Proving Temple's hypothesis for ¹Σ⁺, ³Σ⁺ and ³Π in BeH₂⁴⁺ (line, R = 0.8 bohr)

Two electrons move in the continuum around fixed nuclei: Be, H(1) and H(2) lie on a line in that order, with spacing R, where R = 0.8. In atomic units Ĥ = h₁ + h₂ + 1/r₁₂, with h = −∇²/2 − 4/r_Be − 1/r_H(1) − 1/r_H(2). Energies omit the nuclear repulsion, 1/0.8 + 4/0.8 + 4/1.6 = 8.75. The point group is C∞v, of whose rotations about the z axis only multiples of 45° are used to sort the states. In each of the sectors ¹Σ⁺ (totally symmetric), ³Σ⁺ and ³Π (transforming like x), the levels are E₀ ≤ E₁ ≤ …, with each multiplet counted once. How much repulsion must a bound on E₁ keep for Temple's inequality to bound E₀?

Bounds are rounded outwards (lower ones and ρ down, upper ones up). Gaps and widths come from the printed numbers, and the gaps are rounded up.

For a normalized ψ of K symmetrized correlated Gaussians, λ = ⟨Ĥ⟩ is an upper bound and r = (Ĥ − λ)ψ is the residual. If λ < ρ ≤ E₁, then (Ĥ − E₀)(Ĥ − ρ) ≥ 0, which gives Temple's E₀ ≥ λ − ‖r‖²/(ρ − λ). Even with half its kinetic energy, h is certified to stay above −18.8. So with T the electrons' kinetic energy and any s > 0, Ĥ + c ≥ (T + s)/2 for c = 37.6 + s/2. Dividing the product by Ĥ + c discounts the residual's short wavelengths, and gives the weighted bound E₀ ≥ λ − μ(ρ + c)/(ρ − λ) for a certified μ ≥ 2⟨r|(T + s)⁻¹|r⟩. Both norms are rounded up far enough to cover the rounding of λ.

The states of h below −0.87 are counted by the eigenvalues above 1 of its Birman–Schwinger kernel. Expanding that in 1950 Sturmians, with a bound on the rest, shows that eigenvalue number 31 is at most 0.958, so there are only 30: 10×σ + 6×π + 3×δ + φ. Gaussian orbitals |i⟩ approximate those, and 6×σ + 3×π + δ more, marked °, allow for correlation. Bounds on their residuals prove h ≥ Σ eᵢ|i⟩⟨i| − 0.87(1 − P), where P projects on all 44. These are the main ones used below, with their radius about the centre of charge, their mean inverse distance from each kind of centre (which shows where they sit) and their e:

orbital | √⟨r²⟩ | ⟨1/r_Be⟩ | ⟨1/r_H(1)⟩ | ⟨1/r_H(2)⟩ | e
1σ | 0.567 | 3.98 | 1.31 | 0.64 | −9.909
2σ | 0.976 | 1.19 | 1.82 | 1.27 | −4.608
1π | 1.19 | 1.12 | 0.95 | 0.63 | −3.450
3σ | 1.56 | 1.08 | 0.71 | 0.48 | −3.083
4σ | 1.7 | 0.82 | 0.90 | 1.21 | −2.457
2π | 1.9 | 0.64 | 0.67 | 0.66 | −2.008
5σ | 2.2 | 0.59 | 0.71 | 0.57 | −1.982
3π | 2.7 | 0.54 | 0.50 | 0.39 | −1.675
6σ | 3.1 | 0.52 | 0.40 | 0.31 | −1.527
7σ | 3.4 | 0.41 | 0.44 | 0.53 | −1.277
4π | 3.1 | 0.39 | 0.39 | 0.41 | −1.160
5π | 3.8 | 0.36 | 0.37 | 0.36 | −1.122
10σ | 5.2 | 0.31 | 0.25 | 0.21 | −0.914
11σ° | 2.5 | 0.76 | 1.01 | 1.12 | −0.629
7π° | 2.6 | 0.94 | 0.63 | 0.47 | −0.353
12σ° | 2.7 | 0.94 | 0.83 | 0.55 | −0.338
8π° | 2.0 | 1.04 | 1.28 | 0.73 | −0.138
15σ° | 0.84 | 2.75 | 1.87 | 0.86 | 4.124

Without repulsion a configuration has its bare energy, the sum of its e. A state with an electron outside P is only known to lie above −9.909 − 0.87 = −10.779, a ceiling on every bound from these orbitals. Bazley's projection restores part of the repulsion: by Cauchy–Schwarz, 1/r₁₂ is at least the operator that is (Q r₁₂ Q)⁻¹ on a set Q of configurations and 0 elsewhere, so that replacement lowers every level. A bound is set either by an eigenvalue of the matrix inside Q or by something left outside. Q starts from the lowest two configurations. Each later step adds the lowest one outside if that holds the bound down, and otherwise the one that gains most at that step. The first few give a certificate: with their bare energies D on a diagonal and a rounded matrix M ≥ Q r₁₂ Q, completing squares in D + M⁻¹ − x leaves as many negative ones as there are eigenvalues below x. That is done with the exact M⁻¹ and shown rounded, without terms under 0.0005, and rounding M and x can leave it a little below the table's row for the same configurations. The conclusions use each table's last row, and not these short certificates. Each table also shows how far below λ the two bounds on E₀ fall with that ρ, rounded up.

¹Σ⁺ has 16·17/2 (σ⊗σ) + 9·10/2 (π⊗π) + 4·5/2 (δ⊗δ) + 1·2/2 (φ⊗φ) = 192 configurations. With K = 256 (58 s), λ = −17.47751241, ‖r‖² = 0.964, s = 10, c = 42.6 and μ = 8.92×10⁻⁷.

added to Q | its bare energy | ρ set by | ρ | ρ − λ | Temple gap | weighted gap
nothing |  | 1σ 2σ | −14.517 | 2.96051241 | 0.326 | 0.00000847
(1σ)² | −9.909 − 9.909 = −19.818 | 1σ 2σ | −14.517 | 2.96051241 | 0.326 | 0.00000847
1σ 2σ | −9.909 − 4.608 = −14.517 | Q's matrix | −13.608 | 3.86951241 | 0.250 | 0.00000669
1σ 4σ | −9.909 − 2.457 = −12.366 | Q's matrix | −13.569 | 3.90851241 | 0.247 | 0.00000663
1σ 15σ° | −9.909 + 4.124 = −5.785 | Q's matrix | −13.558 | 3.91951241 | 0.246 | 0.00000661
1σ 11σ° | −9.909 − 0.629 = −10.538 | Q's matrix | −13.547 | 3.93051241 | 0.246 | 0.00000660
1σ 7σ | −9.909 − 1.277 = −11.186 | Q's matrix | −13.530 | 3.94751241 | 0.245 | 0.00000657
all 192 |  | Q's matrix | −13.447 | 4.03051241 | 0.240 | 0.00000646

Dropping the repulsion already gives ρ > λ. For the first three, with x = −13.571:

rows of M | rows of M⁻¹, to four decimals | diagonal of D + M⁻¹ − x
0.550  −0.111  −0.054 | 1.8701  0.2109  0.0956 | −4.3769
−0.111  1.132  −0.326 | 0.2109  0.9565  0.1820 | 0.0105
−0.054  −0.326  1.776 | 0.0956  0.1820  0.5994 | 1.8044

The quadratic form is about −4.377(v₁ − 0.048v₂ − 0.022v₃)² + 1.806(v₃ + 0.103v₂)² + 0.0014v₂². Outside Q nothing is below 1σ 3σ at −12.992, so E₁ ≥ −13.571, against the table's −13.569.

³Σ⁺ has 16·15/2 (σ⊗σ) + 9·8/2 (π⊗π) + 4·3/2 (δ⊗δ) = 162 configurations. With K = 256 (51 s), λ = −13.589761, ‖r‖² = 0.901, s = 10, c = 42.6 and μ = 6.25×10⁻⁶.

added to Q | its bare energy | ρ set by | ρ | ρ − λ | Temple gap | weighted gap
nothing |  | 1σ 3σ | −12.992 | 0.597761 | 1.51 | 0.000310
1σ 2σ | −9.909 − 4.608 = −14.517 | 1σ 3σ | −12.992 | 0.597761 | 1.51 | 0.000310
1σ 3σ | −9.909 − 3.083 = −12.992 | 1σ 4σ | −12.366 | 1.223761 | 0.737 | 0.000155
1σ 4σ | −9.909 − 2.457 = −12.366 | Q's matrix | −12.261 | 1.328761 | 0.679 | 0.000143
1σ 6σ | −9.909 − 1.527 = −11.436 | Q's matrix | −12.241 | 1.348761 | 0.669 | 0.000141
1σ 12σ° | −9.909 − 0.338 = −10.247 | Q's matrix | −12.234 | 1.355761 | 0.665 | 0.000140
1σ 10σ | −9.909 − 0.914 = −10.823 | Q's matrix | −12.225 | 1.364761 | 0.661 | 0.000140
all 162 |  | Q's matrix | −12.179 | 1.410761 | 0.639 | 0.000135

Dropping the repulsion already gives ρ > λ. For the first three, with x = −12.262:

rows of M | rows of M⁻¹, to four decimals | diagonal of D + M⁻¹ − x
1.216  −0.107  −0.283 | 0.8593  0.0645  0.1345 | −1.3957
−0.107  1.383  0.020 | 0.0645  0.7280  0.0021 | −0.0020
−0.283  0.020  1.799 | 0.1345  0.0021  0.5770 | 0.4730

The quadratic form is about −1.396(v₁ − 0.046v₂ − 0.096v₃)² + 0.486(v₃ + 0.017v₂)² + 0.0009v₂². Outside Q nothing is below 1σ 5σ at −11.891, so E₁ ≥ −12.262, against the table's −12.261.

³Π has 16·9 (σ⊗π) + 9·4 (π⊗δ) + 4·1 (δ⊗φ) = 184 configurations. With K = 256 (80 s), λ = −12.418771, ‖r‖² = 1.10, s = 10, c = 42.6 and μ = 1.28×10⁻⁵. This ψ also reaches ³Φ, which Bazley's bound puts above −10.779.

added to Q | its bare energy | ρ set by | ρ | ρ − λ | Temple gap | weighted gap
nothing |  | 1σ 2π | −11.917 | 0.501771 | 2.20 | 0.000783
1σ 1π | −9.909 − 3.450 = −13.359 | 1σ 2π | −11.917 | 0.501771 | 2.20 | 0.000783
1σ 2π | −9.909 − 2.008 = −11.917 | 1σ 3π | −11.584 | 0.834771 | 1.32 | 0.000476
1σ 3π | −9.909 − 1.675 = −11.584 | Q's matrix | −11.389 | 1.029771 | 1.07 | 0.000388
1σ 5π | −9.909 − 1.122 = −11.031 | Q's matrix | −11.378 | 1.040771 | 1.06 | 0.000384
1σ 7π° | −9.909 − 0.353 = −10.262 | Q's matrix | −11.370 | 1.048771 | 1.05 | 0.000382
1σ 8π° | −9.909 − 0.138 = −10.047 | Q's matrix | −11.362 | 1.056771 | 1.05 | 0.000379
all 184 |  | Q's matrix | −11.345 | 1.073771 | 1.03 | 0.000373

Dropping the repulsion already gives ρ > λ. For the first three, with x = −11.39:

rows of M | rows of M⁻¹, to four decimals | diagonal of D + M⁻¹ − x
1.205  −0.178  −0.304 | 0.8664  0.0719  0.1026 | −1.1026
−0.178  1.939  0.144 | 0.0719  0.5239  −0.0217 | −0.0031
−0.304  0.144  2.467 | 0.1026  −0.0217  0.4193 | 0.2253

The quadratic form is about −1.103(v₁ − 0.065v₂ − 0.093v₃)² + 0.235(v₃ − 0.064v₂)² + 0.0007v₂². Outside Q nothing is below 1σ 4π at −11.069, so E₁ ≥ −11.39, against the table's −11.389.

Below, E₀ is enclosed by λ and the smallest gap. Separate Ritz calculations bound E₁ from above. The width of E₀'s enclosure is given relative to the ionization energy (the ion's ground energy, from a separate trial function, less this level's upper bound: −9.905 + 17.477 = 7.572 for ¹Σ⁺, −9.905 + 13.589 = 3.684 for ³Σ⁺, −9.905 + 12.418 = 2.513 for ³Π).

sector | leading configurations of E₀ → E₁ (uncertified) | E₀ | width | E₁ | E₁ − E₀
¹Σ⁺ | (1σ)² (98%) → 1σ 2σ (95%) | [−17.47751887, −17.47751241] | 0.000085% | [−13.447, −13.405] | [4.030, 4.073]
³Σ⁺ | 1σ 2σ (98%) → 1σ 3σ (96%) | [−13.589896, −13.589761] | 0.0037% | [−12.179, −12.166] | [1.410, 1.424]
³Π | 1σ 1π (97%) → 1σ 2π (94%) | [−12.419144, −12.418771] | 0.015% | [−11.345, −11.325] | [1.073, 1.095]

The second Ritz value of ψ's Gaussians, −13.398 in ¹Σ⁺, −12.162 in ³Σ⁺ and −11.318 in ³Π, is above E₁ and would be a false ρ. The lowest triplet is ³Σ⁺, as the same methods give ³Π ≥ −12.419144, ³Δ ≥ −11.187 and at least −10.779 in every other sector.